Weighted clusters for the spin-1 bilinear-biquadratic model on the pendant-spin body-centred cubic lattice, J = (1, 1), b = 1.5

Spins 1 sit on the infinite body-centred cubic lattice with one extra site hanging from every site. Its 3D cell has two sites (A, B), and A(1,0,0) is A shifted by (1,0,0) cells. Each cell's five bonds form two symmetry classes:
class 1, J₁ = 1: A–A(1,0,0), A–A(0,1,0), A–A(0,0,1), A–A(1,1,1) (making a connected net)
class 2, J₂ = 1: A–B (to the pendant sites, making dimers)
H = Σ J [Sᵢ·Sⱼ + b (Sᵢ·Sⱼ)²] counts each bond once, with b = 1.5 and ħ = 1. Bound the ground-state energy per site, e.

Bounds are rounded outwards (lower ones down, upper ones up), and a tiny safety margin can shift even round values. Gaps and percentages come from the printed numbers.

Let c₁, c₂ be the means of ⟨S·S⟩ over each class and q₁, q₂ those of ⟨(S·S)²⟩ over each class. Then e = 2c₁ + 0.5 c₂ + 3q₁ + 0.75 q₂. One bond has S·S = −2, −1, 1 at total spin 0, 1, 2, with levels 4, 0.5, 2.5. Term by term, e ≥ (5/2) × 0.5 = 1.2500.

Any state bounds e from above. These repeat a unit along the given cell vectors, perhaps with commuting or disjoint gates on top, so that interval arithmetic can evaluate them on the infinite lattice.
optimized unit | repeated by | e ≤
four unentangled spins | (1,1,0) (1,0,1) (0,1,1) | 3.75 + 10⁻⁶
one 8-site cluster | (1,1,2) (1,−1,0) (0,1,−1) | 3.4227
one 8-site cluster joined by two 3-site gates | (1,2,1) (1,0,1) (1,0,−1) | 3.4065

For Anderson's cluster bound, spread one cell's total couplings, 4 for c₁, 1 for c₂, 6 for q₁ and 1.5 for q₂, over the matching terms in a cluster, to make an operator W. Averaged over its symmetry copies, ⟨W⟩ = 2e in the ground state, so e ≥ λ/2 for its lowest eigenvalue λ. The weights can be tuned, and other terms added with weights that cancel over equivalent places, since neither changes that average. These are six of 29 clusters tried with tuned weights, each the best trade-off of bound and simplicity in its size range, except V, picked as a weaker contrast:
I, a class-1 bond with two of its 16 neighbours: A, A(1,0,0), B, A(−1,0,0)
II, a class-2 bond with three of its eight neighbours: A, B, A(0,−1,0), A(0,0,−1), A(1,1,1)
III, A with six of its nine neighbours: A, A(−1,0,0), A(1,0,0), A(0,−1,0), A(0,0,−1), A(1,1,1), B
IV, a class-2 bond with six of its eight neighbours: A, B, A(0,−1,0), A(0,0,−1), A(1,1,1), A(0,1,0), A(0,0,1), A(−1,−1,−1)
V, a class-1 square with four of its 26 neighbours: A, A(1,0,0), A(1,1,0), A(0,1,0), A(0,0,−1), A(1,1,1), B, B(1,1,0)
VI, A with its nine neighbours: A, B, A(1,0,0), A(−1,0,0), A(0,1,0), A(0,−1,0), A(0,0,1), A(0,0,−1), A(1,1,1), A(−1,−1,−1)

The table has certified lower bounds on e, with the number of free weights in brackets. The gap is from a row's best bound to the best trial state's energy, relative to 1.5935, that state's depth below the infinite-temperature energy 5.
cluster | sites | bonds by class | equal weights | tuned weights | added pair terms | added four-site terms | gap | seconds
I | 4 | 2+1 | 1.8919 | none free | none free | none free | 95% | <0.1
II | 5 | 3+1 | 2.4516 | none free | none free | none free | 60% | <0.1
III | 7 | 5+1 | 2.8499 | 2.8499 (4) | 2.8499 (10) | 2.8499 (19) | 35% | 0.2
IV | 8 | 6+1 | 2.9308 | none free | none free | none free | 30% | <0.1
V | 8 | 8+2 | 2.7788 | none free | 2.8144 (2) | none free | 37% | 0.6
VI | 10 | 8+1 | 3.0085 | none free | none free | not run | 25% | 1
The 7 sites of III beat the 8 of V by 0.0355.

Number the sites of VI from 1 to 10. Equal weights put 0.5 for c₁ on 1–3, 1–4, 1–5, 1–6, 1–7, 1–8, 1–9, 1–10; 1 for c₂ on 1–2; 0.75 for q₁ on 1–3, 1–4, 1–5, 1–6, 1–7, 1–8, 1–9, 1–10; 1.5 for q₂ on 1–2. For total Sᶻ = 0, 1, 2, 3, 4, W's lowest levels are 6.0170, 6.0170, 6.0995, 6.0995, 6.2362, and no other sector goes below the least of them. Interval Cholesky factorization proves W ≥ 6.0170, so e ≥ 3.0085.

So 3.0085 ≤ e ≤ 3.4065, which is 0.3435 to 0.7415 below the unentangled state's 3.75.
uncertified mean | optimum of cluster VI | best trial state | difference × coefficient in e
c₁ | −0.1295 | −0.0435 | 0.1720
c₂ | −0.9997 | −0.7021 | 0.1488
q₁ | 1.0058 | 1.0311 | 0.0759
q₂ | 1.0000 | 1.0017 | 0.0013
The last column adds up to 0.3980, which is cluster VI's gap.

Reusing cluster IV, without added terms, at other values of b gives these bounds, beside its uncertified means:
b | e ≥ | c₁ | c₂ | q₁ | q₂
0 | −2.8665 | −1.12 | −1.25 | 2.13 | 2.29
0.5 | −0.2389 | −1.09 | −1.18 | 2.02 | 2.06
1 | 1.6666 | −0.32 | −1.00 | 1.15 | 1.00
2 | 4.1880 | −0.17 | −1.00 | 1.01 | 1.00
2.5 | 5.4424 | −0.16 | −1.00 | 1.00 | 1.00
3.5 | 7.9475 | −0.16 | −1.00 | 1.00 | 1.00
Used as a trial state at another b, the original ground state has energy e + (2q₁ + 0.5 q₂)(b − 1.5), which can't be below that row's bound. Since e ≤ 3.4065, b = 1 gives 2q₁ + 0.5 q₂ ≤ (1.6666 − 3.4065)/(−0.5) ≤ 3.480.